Ground-state bootstrap of a Kerr oscillator with two-photon driving

A bosonic mode a has, with no cut-off on the number of quanta,
  H = 0.25a†³a³ + 0.5a†²a² − 3a†a − 3(a†² + a²).
Bound its lowest eigenvalue E₀ on both sides.

Bounds, including derived ones, are rounded outwards (lower ones down, upper ones up). Widths and growth factors come from the printed numbers, and keep two significant digits.

Means are taken in a ground state, averaged over a → −a and complex conjugation, so they are real. The equation of motion is
  [a, H] = 0.75a†²a³ + a†a² − 6a† − 3a
For y(m, n) = ⟨a†ᵐaⁿ⟩, stationarity is the recursion
  0.75(m − n) y(m + 2, n + 2) + 0.25(m − n)(3m + 3n + 1) y(m + 1, n + 1) + 6n y(m + 1, n − 1) + 0.25(m − n)(m² + mn + n² − m − n − 12) y(m, n) − 6m y(m − 1, n + 1) + 3n(n − 1) y(m, n − 2) − 3m(m − 1) y(m − 2, n) = 0
Some of its first cases, as ⟨[O, H]⟩ = 0, are
  O = a²: 1.5⟨a†²a⁴⟩ + 3.5⟨a†a³⟩ − 5⟨a²⟩ − 12⟨a†a⟩ − 6 = 0
  O = a†a³: 1.5⟨a†³a⁵⟩ + 6.5⟨a†²a⁴⟩ + 6⟨a⁴⟩ − 1.5⟨a†a³⟩ − 18⟨a†²a²⟩ − 18⟨a†a⟩ = 0
  O = a⁴: 3⟨a†²a⁶⟩ + 13⟨a†a⁵⟩ − 24⟨a†a³⟩ − 36⟨a²⟩ = 0
  O = a†a⁵: 3⟨a†³a⁷⟩ + 19⟨a†²a⁶⟩ + 6⟨a⁶⟩ + 13⟨a†a⁵⟩ − 30⟨a†²a⁴⟩ − 60⟨a†a³⟩ = 0
No operator lowers the ground energy, so ⟨O†[H, O]⟩ ≥ 0:
  O = a: −0.75⟨a†³a³⟩ − ⟨a†²a²⟩ + 6⟨a²⟩ + 3⟨a†a⟩ ≥ 0
  O = a†: 0.75⟨a†³a³⟩ + 3.25⟨a†²a²⟩ − 6⟨a²⟩ − ⟨a†a⟩ − 3 ≥ 0
  O = a†a: 12⟨a²⟩ ≥ 0
  O = a²: −1.5⟨a†⁴a⁴⟩ − 3.5⟨a†³a³⟩ + 12⟨a†a³⟩ + 5⟨a†²a²⟩ + 6⟨a²⟩ ≥ 0
  O = a†²: 1.5⟨a†⁴a⁴⟩ + 15.5⟨a†³a³⟩ − 12⟨a†a³⟩ + 34⟨a†²a²⟩ − 30⟨a²⟩ + ⟨a†a⟩ − 10 ≥ 0

For a short certificate, H equals −17.12 + Σ v†Gv, where the positive pivots of G's Gaussian elimination show that it is a sum of squares:
  v = (a², a†a, 1), G = [0.5998, 0.4272, −3.1315; 0.4272, 0.3054, −2.23375; −3.1315, −2.23375, 16.3889], pivots ≈ 0.60, 0.0011, 0.030
    v†Gv = 0.4272(a†³a + a†a³) + 0.9052a†²a² − 3.1315(a†² + a²) − 4.1621a†a + 16.3889
  v = (a†a², a, a†), G = [0.25, −0.3276, −0.4272; −0.3276, 0.431, 0.5587; −0.4272, 0.5587, 0.7311], pivots ≈ 0.25, 0.0017, 3.9×10⁻⁴
    v†Gv = 0.25a†³a³ − 0.4272(a†³a + a†a³) − 0.4052a†²a² + 0.1315(a†² + a²) + 1.1621a†a + 0.7311
So E₀ ≥ −17.12.

By themselves, squares O†O with O above degree 3 add nothing, since their leading terms can't cancel. They count in the rows that impose both ⟨O†O⟩ ≥ 0 and ⟨O†[H, O]⟩ ≥ 0. The table has the least and greatest ⟨H⟩ that the constraints allow, for all O up to a degree, from exactly checked semidefinite duals. The width between them is relative to 1.11, the best upper bound's gain over the best coherent state, whose energy is about −15.802.

constraints | free moments | lower | upper | width | seconds
squares only | 9 | −16.991 | none | — | 0.01
both, degree 3 | 11 | −16.991 | −13.236 | 3.4 | 0.04
both, degree 4 | 14 | −16.932 | −16.804 | 0.12 | 0.05
both, degree 5 | 17 | −16.91203030 | −16.9067 | 0.0048 | 0.09
both, degree 6 | 20 | −16.91203030 | −16.9075 | 0.0041 | 0.1
both, degree 7 | 23 | −16.91203030 | −16.91203029 | 9.0×10⁻⁹ | 0.3

A trial state with 70 oscillator states gives E₀ ≤ −16.91203029. With constraints left out at degree 5, each bound's distance from the opposite end of the best interval, [−16.91203030, −16.91203029], grows by the factor in brackets:

restriction | lower | upper
O above degree 3 only annihilates | −16.962 (×5.0×10⁶) | −16.215 (×130)
O above degree 3 has at most one creation operator | −16.9180 (×6.0×10⁵) | −16.780 (×25)
⟨O†[H, O]⟩ ≥ 0 only to degree 4, stationarity kept | −16.912115 (×8500) | −16.897 (×2.8)
⟨O†O⟩ only to degree 4 | −16.91286 (×83000) | −16.9030 (×1.7)

With ⟨H⟩ at most the trial state's energy, the constraints bound other means, beside uncertified values.

mean of | certified at degree 5 | an optimum with squares only
a†a | [3.23336, 3.23337] | 3.24
a†²a² | [9.11400, 9.11401] | 9.17
a†² + a² | [5.78244, 5.78245] | 5.78

The best coherent state, rounded to a = 1.7, gives E₀ ≤ −15.799. On the Fock states |1⟩, |3⟩, |5⟩, |7⟩, |9⟩,
  H = [−3, −3√6, 0, 0, 0; −3√6, −4.5, −6√5, 0, 0; 0, −6√5, 10, −3√42, 0; 0, 0, −3√42, 52.5, −18√2; 0, 0, 0, −18√2, 135],
and the vector (0.53, 1, 0.64, 0.19, 0.03) gives E₀ ≤ −16.9093. The ratio ⟨a†²a²⟩/⟨a†a⟩² is in [0.8717, 0.8718], so the number distribution is narrower than Poisson's.